Jaynes–Cummings–Hubbard model on the Laves graph at filling 1

Each site of the infinite Laves graph (the cubic (10,3)-a net) holds any number of photons a, and one two-level atom with lowering operator σ, so that n = a†a + σ†σ counts excitations. A site has 3 neighbours.
H = −Σ_⟨ij⟩ K_ij + Σ u_i, with K_ij = a_i†a_j + h.c. and u = −8σ†σ − 8(a†σ + σ†a).
Bound e, the lowest energy per site at mean density ⟨n⟩ = 1.

Bounds and percentage ranges are rounded outwards (lower ends down, upper ends up). Gaps and other percentages come from the printed numbers.

Anderson's bound writes H as a sum of overlapping cluster Hamiltonians h, each at least its lowest level. A chemical potential handles the density: replacing u by v = u + 7n shifts e by 7. Each h conserves N = Σ n, so small N can be diagonalized (levels at or near the minimum are rounded down, to certified floors). For the tail of large N, h is bounded by a sum of one-site floors, since ±K_ij ≤ n_i + n_j, and a tangent to the lower polariton, −4 − √(16 + 64n), gives u ≥ −10.89 − 2.56n.
A bond has h = −K₁₂ + (1/3)(v₁ + v₂). On |σ, σ⟩, |a, σ⟩, |a, a⟩, |aσ, 0⟩, |a², 0⟩ (symmetrized) it is [−2/3, −(8/3)√2, 0, 0, 0; −(8/3)√2, 2, −(8/3)√2, −1, 0; 0, −(8/3)√2, 14/3, 0, −2; 0, −1, 0, 2, −(8/3)√2; 0, 0, −2, −(8/3)√2, 14/3]. For N = 0…6 the lowest levels are 0, −2.294, −4.1756, −4.086, −3.786, −3.356, −2.837. For whole n the floor is 0.48n − 3.63 ≥ 0.47n − 3.63 on each end, so h ≥ 0.47N − 7.26, which is at least −3.97 from N = 7 on. So e ≥ −7 + 3/2 × (−4.1756) ≥ −13.264.

Trial states bound e from above. The best Gutzwiller product of one-site states that was found has n = 1. On-site energy −12.944 and hopping 0 give e ≤ −12.944. Products of clusters of 2 sites, holding 1/3 of the bonds, give −12.979. Those of 4 sites, holding 1/2 of the bonds, give −12.998. A pair gas starts from n = 1 everywhere, each site in its lowest state, with energy −12.944. Exciting a bond to the normalized first-order correction to its two sites costs Δ = 9.910, with matrix element τ = 0.8378. Let ψ be the square root of a distribution that excites disjoint bonds with weight y² each, y = 0.082. As ψ ≥ 0 and no off-diagonal element of H is positive, other hops can be dropped, and a bond that is excited with probability w adds at most w(Δ − 2τ/y). The monomer–dimer recursion gives w ≥ 0.006506. With 3/2 bonds per site that adds at most −0.102, so e ≤ −13.046.

In the table, a cluster's bonds first have equal weights within a class, each with its share of its ends. Then each u, n and bond gets its own weight. The chemical potential is optimized for every entry. Sectors up to the listed N are certified one by one, on symmetric states, which hold the lowest level by Perron–Frobenius. A star is all the bonds at one site. Gaps from the reweighted bounds to −13.046 are relative to T = 0.199, the size of the retained hopping energy in the pair gas.
clusters | sites | N ≤ | states in the largest sector | e ≥ (equal) | e ≥ (reweighted) | gap | seconds
bonds | 2 | 18 | 37 | −13.264 | −13.264 | 110% | 0.06
pairs of adjacent bonds | 3 | 14 | 407 | −13.173 | −13.155 | 55% | 0.7
stars | 4 | 22 | 5247 | −13.123 | −13.102 | 28% | 3

Once averaged over the lattice's symmetries, a state has the same ⟨n⟩, ⟨u⟩ and ⟨K⟩ throughout each class, and reweighting exploits that. The optimum of the equally weighted stars has these uncertified averages:
part | averages | its best share of the class's u or K
α: 1 site of degree 3 | ⟨n⟩ = 1.00, ⟨u⟩ = −12.65 | 0.75
β: 3 sites of degree 1 | ⟨n⟩ = 1.00, ⟨u⟩ = −12.80 | 0.25
3 bonds α–β | ⟨K⟩ = 0.26 | 1.00
After reweighting, ⟨u⟩ = −12.72 on sites and ⟨K⟩ = 0.25 on bonds. Leaving the weights of n or of u unoptimized gives −13.114 or −13.123. With all weights free, also making equivalent sites agree on every P(n) up to n = 4 gives −13.099. At the reweighted optimum (−13.102) the 4-site cluster has N = 4. Thus −13.099 ≤ e ≤ −13.046, and the Gutzwiller bound is too high by 51% to 78% of T.

With the hopping scaled by s, using reweighted pairs of adjacent bonds:
s | e ≥ | Gutzwiller e ≤
1/4 | −12.956 | −12.944
1/2 | −12.991 (limited by the tail) | −12.944
3/4 | −13.055 | −12.944
5/4 | −13.295 | −12.946
3/2 | −13.480 | −13.048
2 | −13.989 | −13.548
As e is concave in s, the true hopping energy at s = 1 is at least (−13.48 + 13.046)/0.5 = −0.868 and at most (−13.046 + 12.956)/0.75 = −0.12.